Sharing the kinetic energy among the terms of the potential −1/r^(3/2) + r² in two dimensions

In the continuum in two dimensions, H = −∇² + V(r) (ħ = 1, mass ½), with V(r) = −1/r^(3/2) + r². Bound the lowest level E for |m| = 1, |m| = 2 and |m| = 4 by splitting H into two one-term problems. Errors, in brackets, are relative to the kinetic energy.

Bounds are rounded outwards (lower ones down, upper ones up), and the scaled levels ε are rounded down. Errors come from the printed numbers.

Give each term a share x of T = −∇². The lowest level of a sum is at least the sum of the lowest levels, which by scaling are ε/x³ for −1/r^(3/2) and √x ε for r². Each ε is the level for coefficients of unit size. It depends on λ, where the centrifugal term is (λ² − ¼)/r². For r², ε = 2 + 2λ. Validated node counts bound ε from below in the other cases. The best shares make ⟨T⟩ equal in the pieces' own ground states. Next, λ²/r² can have its own shares y, so that a piece's kinetic part is proportional to x(−d²/dr² − 1/(4r²)) + yλ²/r², and its own λ is λ√(y/x). The best y make the pieces agree on ⟨1/r²⟩ too. Moments are uncertified, as is a piece's slack, which is its energy in the true state minus its lowest level. Errors are measured from the middle of the true level's interval.

For |m| = 1, λ = 1, and the true level has 2.98387 < E < 2.98388, ⟨T⟩ ≈ 2.50 and ⟨1/r²⟩ ≈ 1.42. With ε = −0.0178006 and 4, equal shares give −0.142 + 2.828, or E ≥ 2.68 (12%), and ⟨T⟩ ≈ 0.854 and 2.83. Shares 0.381 and 0.619 give −0.322 + 3.147, or E ≥ 2.82 (6.6%), with ⟨T⟩ ≈ 2.53 and 2.54, and ⟨1/r²⟩ ≈ 1.89 and 1.27. With both kinds of share:
term | x | y | own λ | ε | level | ⟨1/r²⟩ | share of slack
−1/r^(3/2) | 0.12 | 0.522 | 2.0857 | −0.000506683 | −0.2932 | 1.45 | 84%
r² | 0.88 | 0.478 | 0.73701 | 3.47401 | 3.2589 | 1.45 | 16%
This sums to E ≥ 2.965 (0.76%), so y removes 88% of the error. The radial function r exp(−½(r/b)²) has ⟨H⟩ ≈ 2/b² − 0.906402/b^(3/2) + 2b². At b = 0.907 that is 2.4312 − 1.0493 + 1.6453, so E ≤ 3.028 (1.8%). The radial function r exp(−½(r/b)^1.6) has ⟨H⟩ ≈ 1.22732/b² − 0.669388/b^(3/2) + 3.32721b². At b = 0.702 that is 2.49048 − 1.13808 + 1.63966, so E ≤ 2.9921 (0.33%).

For |m| = 2, λ = 2, and the true level has 5.41213 < E < 5.41214, ⟨T⟩ ≈ 3.24 and ⟨1/r²⟩ ≈ 0.556. With ε = −0.000628446 and 6, equal shares give −0.005 + 4.243, or E ≥ 4.23 (36%), and ⟨T⟩ ≈ 0.0302 and 4.24. Shares 0.155 and 0.845 give −0.1688 + 5.5154, or E ≥ 5.346 (2.0%), with ⟨T⟩ ≈ 3.27 and 3.26, and ⟨1/r²⟩ ≈ 0.697 and 0.544. With both kinds of share:
term | x | y | own λ | ε | level | ⟨1/r²⟩
−1/r^(3/2) | 0.028 | 0.194 | 5.2644 | −0.00000336221 | −0.15316 | 0.555
r² | 0.972 | 0.806 | 1.8212 | 5.64245 | 5.56289 | 0.557
This sums to E ≥ 5.4097 (0.075%), so y removes 96% of the error. The radial function r² exp(−½(r/b)^1.9) has ⟨H⟩ ≈ 2.662533/b² − 0.523523/b^(3/2) + 3.38278b². At b = 0.907 that is 3.23654 − 0.60607 + 2.78284, so E ≤ 5.4134 (0.039%).

For |m| = 4, λ = 4, and the true level has 9.650755 < E < 9.650756, ⟨T⟩ ≈ 5.13 and ⟨1/r²⟩ ≈ 0.258. With ε = −0.0000155487 and 10, equal shares give −0.0001 + 7.071, or E ≥ 7.07 (50%), and ⟨T⟩ ≈ 0.000746 and 7.07. Shares 0.0549 and 0.9451 give −0.0940 + 9.7216, or E ≥ 9.627 (0.46%), with ⟨T⟩ ≈ 5.13 and 5.14, and ⟨1/r²⟩ ≈ 0.295 and 0.257. With both kinds of share:
term | x | y | own λ | ε | level | ⟨1/r²⟩
−1/r^(3/2) | 0.0082 | 0.0622 | 11.017 | −0.0000000488388 | −0.088578 | 0.259
r² | 0.9918 | 0.9378 | 3.8896 | 9.77916 | 9.738983 | 0.258
This sums to E ≥ 9.65040 (0.0069%), so y removes 99% of the error. The radial function r⁴ exp(−½(r/b)²) has ⟨H⟩ ≈ 5/b² − 0.3452119/b^(3/2) + 5b². At b = 0.987 that is 5.1325797 − 0.3520546 + 4.8708450, so E ≤ 9.65138 (0.012%).